A particle in a convex heptagon

The vertices are A(1, 0), B(8, 2), C(10, 5), D(5, 8), E(3, 7), F(0, 5) and G(0, 3). Bound the lowest eigenvalue λ of the continuum −∇² with hard walls.

Bounds are rounded outwards (lower ones down, upper ones up), and mean energies are rounded up. Gaps and errors come from the printed bounds.

Each side has a linear function d that vanishes on it, and a point's distance from it is d/|∇d|.

side | function | length | value at (4, 4) | length/distance
AB | d₁ = 7y + 2 − 2x | √53 | 22 | 53/22
BC | d₂ = 2y + 20 − 3x | √13 | 16 | 13/16
CD | d₃ = 55 − 3x − 5y | √34 | 23 | 34/23
DE | d₄ = x + 11 − 2y | √5 | 7 | 5/7
EF | d₅ = 2x + 15 − 3y | √13 | 11 | 13/11
FG | d₆ = x | 2 | 4 | 1/2
GA | d₇ = 3x + y − 3 | √10 | 13 | 10/13

The area is S = 50, the perimeter P = 27.721, and the last column adds up to Q = 7.8652. As 11d₁ + 3d₃ + 31d₄ = 528, the inradius is R ≤ 528/(11√53 + 3√34 + 31√5) ≤ 3.164. With j = 2.4048255… the first zero of J₀, the classical inequalities for convex regions give:

name | inequality | bound
Hersch | λ ≥ (π/2R)² | 0.2464
Makai | λ ≥ (πP/4S)² | 0.1896
Faber–Krahn | λ ≥ πj²/S | 0.3633
Pólya–Szegő | λ ≤ j²Q/2S | 0.4549
Pólya | λ ≤ (πP/2S)² | 0.7585

Next, |∇ψ|² = (1/10)(∂xψ − 3∂yψ)² + (1/10)(3∂xψ + ∂yψ)². The longest chords in these directions are (48/23)×(1, −3) (between D and (163/23, 40/23)) and (16/5)×(3, 1) (between C and (2/5, 9/5)). On a chord t×v, the squared derivative along v costs at least π²/t², so λ ≥ π²(529/23040 + 5/512) ≥ 0.3229.

Barta's bound is the infimum of −∇²φ/φ for a positive φ. With φ = d₁^0.8 d₂^0.3 d₃^0.8 d₄^0.2 d₅^0.5 d₇^0.9 that ratio is

8.48/d₁² + 2.73/d₂² + 5.44/d₃² + 0.8/d₄² + 3.25/d₅² + 0.9/d₇² − 9.6/(d₁d₂) + 37.12/(d₁d₃) + 5.12/(d₁d₄) + 20/(d₁d₅) − 1.44/(d₁d₇) + 0.48/(d₂d₃) + 0.84/(d₂d₄) + 3.6/(d₂d₅) + 3.78/(d₂d₇) − 2.24/(d₃d₄) − 7.2/(d₃d₅) + 20.16/(d₃d₇) − 1.6/(d₄d₅) − 0.36/(d₄d₇) − 2.7/(d₅d₇).

Exact Bernstein coefficients on 13 triangles show it to be at least 0.27. At (3.9, 4.3), where d = (24.3, 16.9, 21.8, 6.3, 9.9, 3.9, 13), it is 0.2711. This bound is below Faber–Krahn's.

Crouzeix–Raviart elements prove λ₂ ≥ 0.820, so Temple's bound is mean − variance/(0.820 − mean). The trial states are d₁d₂d₃d₄d₅d₆d₇ times a polynomial. The mean energy and variance below belong to the polynomial that is best for Temple, and Rayleigh's upper bound has its own.

degree | terms | mean | variance | Temple | Rayleigh | gap/Rayleigh | time
0 | 1 | 0.5350 | 0.13229 | 0.0708 | 0.5350 | 87% | 6 ms
1 | 3 | 0.48823 | 0.1054135 | 0.1704 | 0.4780 | 64% | 7 ms
2 | 6 | 0.4650 | 0.08586 | 0.2231 | 0.4416 | 49% | 9 ms
4 | 15 | 0.4750 | 0.07813 | 0.2485 | 0.4224 | 41% | 20 ms
6 | 28 | 0.47912 | 0.07235 | 0.2668 | 0.4152 | 36% | 40 ms
8 | 45 | 0.4808 | 0.0680 | 0.2803 | 0.4123 | 32% | 60 ms

Lehmann–Goerisch with 966 quintic finite-element functions gives 0.4096868 ≤ λ ≤ 0.4096873. Measured from the latter, Temple's error at degree 8 is about 50 times Rayleigh's. At E, with 172.9°, ψ grows as r^1.04, but these polynomials as r².